A triangle in the magnetic field B = 5

The vertices are (0, 0), (4, 3) and (1, 3). Bound the lowest eigenvalue λ₁ of the continuum (−i∇ − A)², with curl A = B and hard walls.

Bounds, including that on |A|, are rounded outwards (lower ones down, upper ones up). Percentages come from the printed bounds.

The flux is 5×4.5/2π = 3.58 quanta. Take A = B(0.3x − 0.6y + 0.8, 0.4x − 0.3y + 0.1).

corner | A/B | squared
(0, 0) | (0.8, 0.1) | 0.65
(4, 3) | (0.2, 0.8) | 0.68
(1, 3) | (−0.7, −0.4) | 0.65

So |A| ≤ 0.825B, and by the triangle inequality no √λₙ moves faster than 0.825 per unit of B. If the bound so carried for level n exceeds Ritz value n − 1, Lehmann–Goerisch restores tight lower bounds below n. Each step thus spends at least one level. At B = 0, where Lehmann–Goerisch starts the chain from Liu's bound on a higher level, 6.1903 ≤ λ₁ ≤ 6.1904. Each row carries one bound to the next field, checks it against the Ritz value below it, and encloses λ₁ there.

at the old B | new B | carried bound | Ritz | λ₁
λ₃₁ ≥ 108.3 | 0.05 | (√108.3 − 0.04125)² ≥ 107.4 | λ₃₀ ≤ 104.5 | 6.190 to 6.191
λ₂₇ ≥ 96.87 | 0.1 | (√96.87 − 0.04125)² ≥ 96.05 | λ₂₆ ≤ 94.75 | 6.190 to 6.191
λ₂₄ ≥ 87.67 | 0.15 | (√87.67 − 0.04125)² ≥ 86.89 | λ₂₃ ≤ 85.68 | 6.191 to 6.192
λ₂₃ ≥ 82.36 | 0.2 | (√82.36 − 0.04125)² ≥ 81.61 | λ₂₂ ≤ 79.05 | 6.192 to 6.193
λ₁₉ ≥ 73.70 | 0.6 | (√73.70 − 0.33)² ≥ 68.14 | λ₁₈ ≤ 66.06 | 6.208 to 6.209
λ₁₇ ≥ 64.06 | 0.65 | (√64.06 − 0.04125)² ≥ 63.40 | λ₁₆ ≤ 61.96 | 6.211 to 6.212
λ₁₆ ≥ 61.60 | 0.85 | (√61.60 − 0.165)² ≥ 59.03 | λ₁₅ ≤ 58.11 | 6.227 to 6.228
λ₁₅ ≥ 57.61 | 1 | (√57.61 − 0.12375)² ≥ 55.74 | λ₁₄ ≤ 54.84 | 6.241 to 6.242
λ₁₄ ≥ 54.53 | 1.05 | (√54.53 − 0.04125)² ≥ 53.92 | λ₁₃ ≤ 53.00 | 6.246 to 6.247
λ₁₃ ≥ 52.68 | 1.5 | (√52.68 − 0.37125)² ≥ 47.42 | λ₁₂ ≤ 46.75 | 6.304 to 6.305
λ₁₂ ≥ 46.55 | 1.7 | (√46.55 − 0.165)² ≥ 44.32 | λ₁₁ ≤ 43.93 | 6.336 to 6.337
λ₁₀ ≥ 42.62 | 2.2 | (√42.62 − 0.4125)² ≥ 37.40 | λ₉ ≤ 36.99 | 6.435 to 6.436
λ₉ ≥ 36.89 | 2.45 | (√36.89 − 0.20625)² ≥ 34.42 | λ₈ ≤ 34.14 | 6.493 to 6.494
λ₈ ≥ 34.00 | 2.7 | (√34.00 − 0.20625)² ≥ 31.63 | λ₇ ≤ 31.34 | 6.558 to 6.559
λ₇ ≥ 31.29 | 3.2 | (√31.29 − 0.4125)² ≥ 26.84 | λ₆ ≤ 26.70 | 6.705 to 6.706
λ₆ ≥ 26.62 | 3.6 | (√26.62 − 0.33)² ≥ 23.32 | λ₅ ≤ 22.88 | 6.839 to 6.840
λ₅ ≥ 22.86 | 3.9 | (√22.86 − 0.2475)² ≥ 20.55 | λ₄ ≤ 20.13 | 6.950 to 6.951
λ₄ ≥ 20.11 | 4.55 | (√20.11 − 0.53625)² ≥ 15.58 | λ₃ ≤ 15.27 | 7.217 to 7.218
λ₃ ≥ 15.26 | 5 | (√15.26 − 0.37125)² ≥ 12.49 | λ₂ ≤ 11.11 | 7.42454 to 7.42459

After 19 steps with 526 quintic functions (6.4 s), 7.42454 ≤ λ₁ ≤ 7.42459, a width of 0.0041% of the magnetic shift, which is about 7.42459 − 6.1903 = 1.23429. Also 11.10 ≤ λ₂ ≤ 11.11. The Landau bound λ₁ ≥ B reaches 67% of λ₁, and the diamagnetic bound, which is the field-free 6.1903, reaches 83%. Uncertified, the field-free state has the position covariance C ≈ [0.148, 0.054; 0.054, 0.119], so its shift B² det C/tr C ≈ 1.38 in the best linear gauge is 1.12 times the true one.